Rydberg blockade on a 19-site fragment of the simple cubic lattice, at detuning Δ = 4

Among 19 atoms, the blockaded pairs are 1–3, 1–8, 2–3, 2–5, 2–10, 3–6, 3–11, 4–5, 4–12, 5–6, 5–13, 7–8, 7–10, 7–15, 8–11, 8–16, 9–10, 9–12, 9–17, 10–11, 10–13, 10–18, 12–13, 12–19, 14–15, 14–17, 15–16, 15–18, 17–18, 17–19. No such pair may be doubly excited. In units of half the Rabi frequency, H = −Σ σˣᵢ − Δk on the allowed configurations, where k counts excited atoms and Δ = 4. Bound the lowest energy E₀.

Bounds, including those on Hψ/ψ, ⟨k⟩ and the cliques' levels, are rounded outwards (lower ones down, upper ones up). Widths come from the printed bounds.

Keeping the blockade only inside the cliques {1,8}, {2,3}, {4,5}, {6}, {7,15}, {9,12}, {10,13}, {11}, {14,17}, {16}, {18}, {19} enlarges the space, which can only lower the energy. Each clique is then a superatom whose drive grows as √size, with lowest level −(4 + √(16 + 4×2))/2 > −4.45 and −(4 + √(16 + 4×1))/2 > −4.237, so E₀ ≥ −7×4.45 − 5×4.237 = −52.335.

Off-diagonal elements are ≤ 0, so E₀ ≥ min Hψ/ψ for any ψ > 0 (Barta). The N(k) configurations with k excitations leave at most F(k) atoms free to be excited. Take ψ = 2.7ᵏ. Then Hψ/ψ (last column) is lowest for an excited set that leaves the most free:
k | N | such a set | its free atoms | F | −k/2.7 − 4k − 2.7F ≥
0 | 1 | {} | {1…19} | 19 | −51.3
1 | 19 | {1} | {2,4,5,6,7,9…19} | 16 | −47.58
2 | 141 | {1,6} | {2,4,7,9…19} | 14 | −46.55
3 | 534 | {1,2,6} | {4,7,9,11…19} | 12 | −45.52
4 | 1150 | {1,2,6,11} | {4,7,9,12…19} | 11 | −47.19
5 | 1539 | {1,2,4,6,11} | {7,9,13…19} | 9 | −46.16
6 | 1426 | {1,2,4,6,11,13} | {7,9,14…19} | 8 | −47.83
7 | 1004 | {1,2,4,6,7,11,13} | {9,14,16,17,18,19} | 6 | −46.8
8 | 549 | {1,2,4,6,7,11,13,16} | {9,14,17,18,19} | 5 | −48.47
9 | 226 | {1,2,4,6,7,9,11,13,14} | {16,18,19} | 3 | −47.44
10 | 66 | {1,2,4,6,7,9,11,13,14,16} | {18,19} | 2 | −49.11
11 | 12 | {1,2,4,6,7,9,11,13,14,16,18} | {19} | 1 | −50.78
12 | 1 | {1,2,4,6,7,9,11,13,14,16,18,19} | {} | 0 | −52.45
So this ψ gives E₀ ≥ −52.45. From above, ψ = 4.3ᵏ weights the rows by N×18.49ᵏ, mostly k = 9 (1.9%), k = 10 (10.3%), k = 11 (34.5%) and k = 12 (53.1%). The unrounded weights give ⟨k⟩ ≥ 11.3819, so E₀ ≤ −(4 + 2/4.3)⟨k⟩ ≤ −50.82.

Now let ψ be any function of k. Barta gives E₀ ≥ −50.85 if every ratio r(k) = ψ(k+1)/ψ(k) has F(k)r(k) ≤ 50.85 − 4k − k/r(k−1). Rounding each down:
  r(0) = 50.85/19 → 2.676
  r(1) = (50.85 − 4 − 1/2.676)/16 → 2.904
  r(2) = (50.85 − 8 − 2/2.904)/14 → 3.011
  r(3) = (50.85 − 12 − 3/3.011)/12 → 3.154
  r(4) = (50.85 − 16 − 4/3.154)/11 → 3.052
  r(5) = (50.85 − 20 − 5/3.052)/9 → 3.245
  r(6) = (50.85 − 24 − 6/3.245)/8 → 3.125
  r(7) = (50.85 − 28 − 7/3.125)/6 → 3.435
  r(8) = (50.85 − 32 − 8/3.435)/5 → 3.304
  r(9) = (50.85 − 36 − 9/3.304)/3 → 4.042
  r(10) = (50.85 − 40 − 10/4.042)/2 → 4.187
  r(11) = (50.85 − 44 − 11/4.187)/1 → 4.222
and finally 50.85 − 48 − 12/4.222 ≈ 0.0077 ≥ 0. This is a tridiagonal eigenproblem with squared off-diagonals (k+1)F(k) = 19, 32, 42, 48, 55, 54, 56, 48, 45, 30, 22, 12. Rayleigh's upper bound replaces F(k) by its mean (k+1)N(k+1)/N(k), giving 19, 2²×141/19 ≈ 29.7, 3²×534/141 ≈ 34.1, 4²×1150/534 ≈ 34.5, 5²×1539/1150 ≈ 33.5, 6²×1426/1539 ≈ 33.4, 7²×1004/1426 ≈ 34.5, 8²×549/1004 ≈ 35.0, 9²×226/549 ≈ 33.3, 10²×66/226 ≈ 29.2, 11²×12/66 ≈ 22.0, 12²×1/12 ≈ 12.0.

Or each excited atom brings its own factor:
atoms | neighbours | factor | true occupation ≈
1, 4, 6, 14, 16, 19 | 1: {3,8} | 4.07 | 0.95
2, 7, 9, 11, 13, 18 | 2: {3,5,10} | 4.07 | 0.95
3, 5, 8, 12, 15, 17 | 3: {1,2,6,11} | 0.31 | <0.0001
10 | 10: {2,7,9,11,13,18} | 0.31 | <0.0001
Of the 6668 configurations, none is worse than the first of these three:
  none excited, all free: −12×4.07 − 7×0.31 ≥ −51.010
  {1,2,4,6,7,9,11,13,14,16,18,19} excited, none free: −48 − 12/4.07 ≥ −50.949
  {1,2,4,6,7,9,11,13,14,16,18} excited, {19} free: −44 − 11/4.07 − 4.07 ≥ −50.773
So E₀ ≥ −51.010, against −52.45 with one factor.

Barta's and Rayleigh's bounds, each optimized separately, with parameters counted after symmetry and widths relative to the 2.83281 that driving provably gains below −48:
  ψ(k), from the two tridiagonal eigenvalues (12 parameters): [−50.8455, −50.8226], 0.81%
  a factor per excited atom (4 parameters): [−50.9500, −50.8328], 4.1%
  × a function of k (15 parameters, 0.1 s): [−50.83362, −50.83281], 0.029%
  × a factor per free atom (19 parameters, 0.3 s): [−50.83285, −50.83281], 0.0014%
  × second-neighbour pair factors (26 parameters, 0.7 s): [−50.83285, −50.83281], 0.0014%
  eigenvector (all 6668 configurations): [−50.83282, −50.83281]

Eigenvectors also give E₀ ≥ −48.0001 at Δ = 3.75 and −53.6825 at 4.25. By concavity in Δ, the ground state's ⟨k⟩ lies between 4(50.83281 − 48.0001) = 11.33084 and 4(53.6825 − 50.83281) = 11.39876. So a measurement finds the one maximum independent set with probability ≥ ⟨k⟩ − 11 ≥ 0.33084 (numerically 0.52).